Free energy of a lattice gas with plaquette interactions

Each site of the infinite square lattice is empty (0) or occupied (1). Every 2×2 block has Boltzmann weight 1 with no particle; 2 with just an adjacent pair, just a diagonal pair, three particles or four particles; and is otherwise forbidden. Bound κ = lim Z^(1/N), where Z sums these weights on a rectangle of N sites with free boundaries. The free energy per site is −kT ln κ.

Bounds are rounded outwards (lower ones down, upper ones up), and the gaps between them come from the printed numbers.

Let λₙ and μₙ be the growth factors of Z per row on an open strip and on a cylinder, with rows of n sites. Building Z column by column instead uses a matrix S that is symmetric, because the weights are mirror symmetric. Rayleigh's principle for S, with half of a strip as trial vector, gives κ^(n−m) ≥ λₙ/λₘ for odd m < n, and tr Sⁿ gives κⁿ ≤ μₙ for even n (Calkin–Wilf).

Each growth factor is the top eigenvalue of a transfer matrix T. Rows equivalent under spatial symmetry form one class, as do those joined by a slash, which continue alike. Entry (i, j) sums the weights of all rows of class j that can follow one of class i. Rows that are forbidden, or that nothing can follow, are left out.

Strip of 1, on 0, 1: T = [1 1; 1 1], so λ₁ = 2.
Strip of 2, on 00, 01, 11: T = [1 0 2; 0 4 2; 2 4 2] has the characteristic factor x² − 5x − 8, so λ₂ = (5 + √57)/2 ≈ 6.2749.
Cylinder of 2, joined both ways round, on 00, 01, 11: T = [1 0 4; 0 8 4; 4 8 4] has the characteristic factor x³ − 13x² − 4x + 128, so μ₂ ≈ 12.501.
Strip of 3, on 000, 001, 010/101, 011, 111: T = [1 0 0 0 4; 0 2 0 4 4; 0 0 8 8 4; 0 4 8 8 4; 4 8 8 8 4] maps (11, 22, 47, 51, 57) to (239, 476, 1012, 1100, 1232), so 1012/47 ≤ λ₃ ≤ 239/11. Numerically, λ₃ ≈ 21.574.
Cylinder of 3, on 000, 001, 011, 111: T = [1 0 0 8; 0 4 8 8; 0 8 24 8; 8 24 24 8] maps (4, 8, 15, 19) to (156, 304, 576, 736), so 304/8 ≤ μ₃ ≤ 156/4. Numerically, μ₃ ≈ 38.445.
Strip of 4, on 0000, 0001, 0010, 0011, 0101, 0110, 0111, 1001, 1011, 1111: T = [1 0 0 0 0 0 0 0 0 8; 0 2 0 0 0 0 8 0 0 8; 0 0 4 4 0 0 8 0 8 8; 0 0 4 12 0 0 8 0 8 8; 0 0 0 0 16 8 16 0 16 8; 0 0 0 0 16 8 16 8 16 8; 0 8 8 8 16 8 16 8 16 8; 0 0 0 0 0 8 16 4 0 8; 0 0 8 8 16 8 16 0 16 8; 8 16 16 16 16 8 16 8 16 8] maps (3, 6, 9, 10, 20, 21, 24, 11, 22, 27) to (219, 420, 660, 740, 1440, 1528, 1728, 812, 1592, 1952), so 420/6 ≤ λ₄ ≤ 740/10. Numerically, λ₄ ≈ 72.350.
Cylinder of 4, on 0000, 0001, 0011, 0101, 0111, 1111: T = [1 0 0 0 0 16; 0 4 0 0 16 16; 0 0 24 0 32 16; 0 0 0 32 64 16; 0 16 32 32 64 16; 16 64 64 32 64 16] maps (7, 13, 22, 39, 46, 57) to (919, 1700, 2912, 5104, 6016, 7456), so 1700/13 ≤ μ₄ ≤ 2912/22. Numerically, μ₄ ≈ 130.98.

Each eigenvalue lies between a Rayleigh quotient and the largest ratio (Tv)ᵢ/vᵢ of a positive vector (Collatz–Wielandt), and what follows uses those enclosures unrounded, or the exact values. The table skips some odd n, takes the best m, and gives the least gap so far in ln κ over the estimated entropy, Δ ≈ 0.526 per site.
n | m | κ ≥ | κ ≤ | gap/Δ | time
2 | 1 | 3.1374 | 3.5357 | 23% | <0.01 s
3 | 1 | 3.2843 | – | 14% | <0.01 s
4 | 3 | 3.3536 | 3.3831 | 1.7% | <0.01 s
5 | 3 | 3.3687 | – | 0.81% | <0.01 s
6 | 5 | 3.3756 | 3.3781 | 0.14% | <0.01 s
8 | 7 | 3.37763 | 3.37787 | 0.014% | <0.01 s
10 | 9 | 3.377828 | 3.377850 | 0.0012% | <0.01 s
12 | 11 | 3.3778467 | 3.3778487 | 0.00011% | 0.02 s
14 | 13 | 3.37784842 | 3.37784861 | 1.1×10⁻⁵% | 0.1 s
16 | 15 | 3.377848581 | 3.377848599 | 1.0×10⁻⁶% | 0.5 s

Parity matters here: λ₃/λ₂ = 3.438 exceeds κ and μ₃^(1/3) = 3.3751 is below κ. The trial vector may also weight the states 0, 1 along each side of the strip: (2, 3) lifts √(λ₃/λ₁) from 3.2843 to 3.3649, and (2, 3) lifts √(λ₅/λ₃) from 3.36872 to 3.37698.

Altogether 1.2172389923 ≤ ln κ ≤ 1.2172389977. With all weights raised to the powers 1 ∓ 0.0002, μ₁₆ gives κ ≤ 3.377381513 and κ ≤ 3.378315749. As ln κ is convex in that power, chords to κ ≥ 3.377848581 bound its slope, the mean log weight per site: 0.691416 ≤ ⟨ln w⟩ ≤ 0.691470. So the entropy has 0.525768 ≤ ln κ − ⟨ln w⟩ ≤ 0.525823.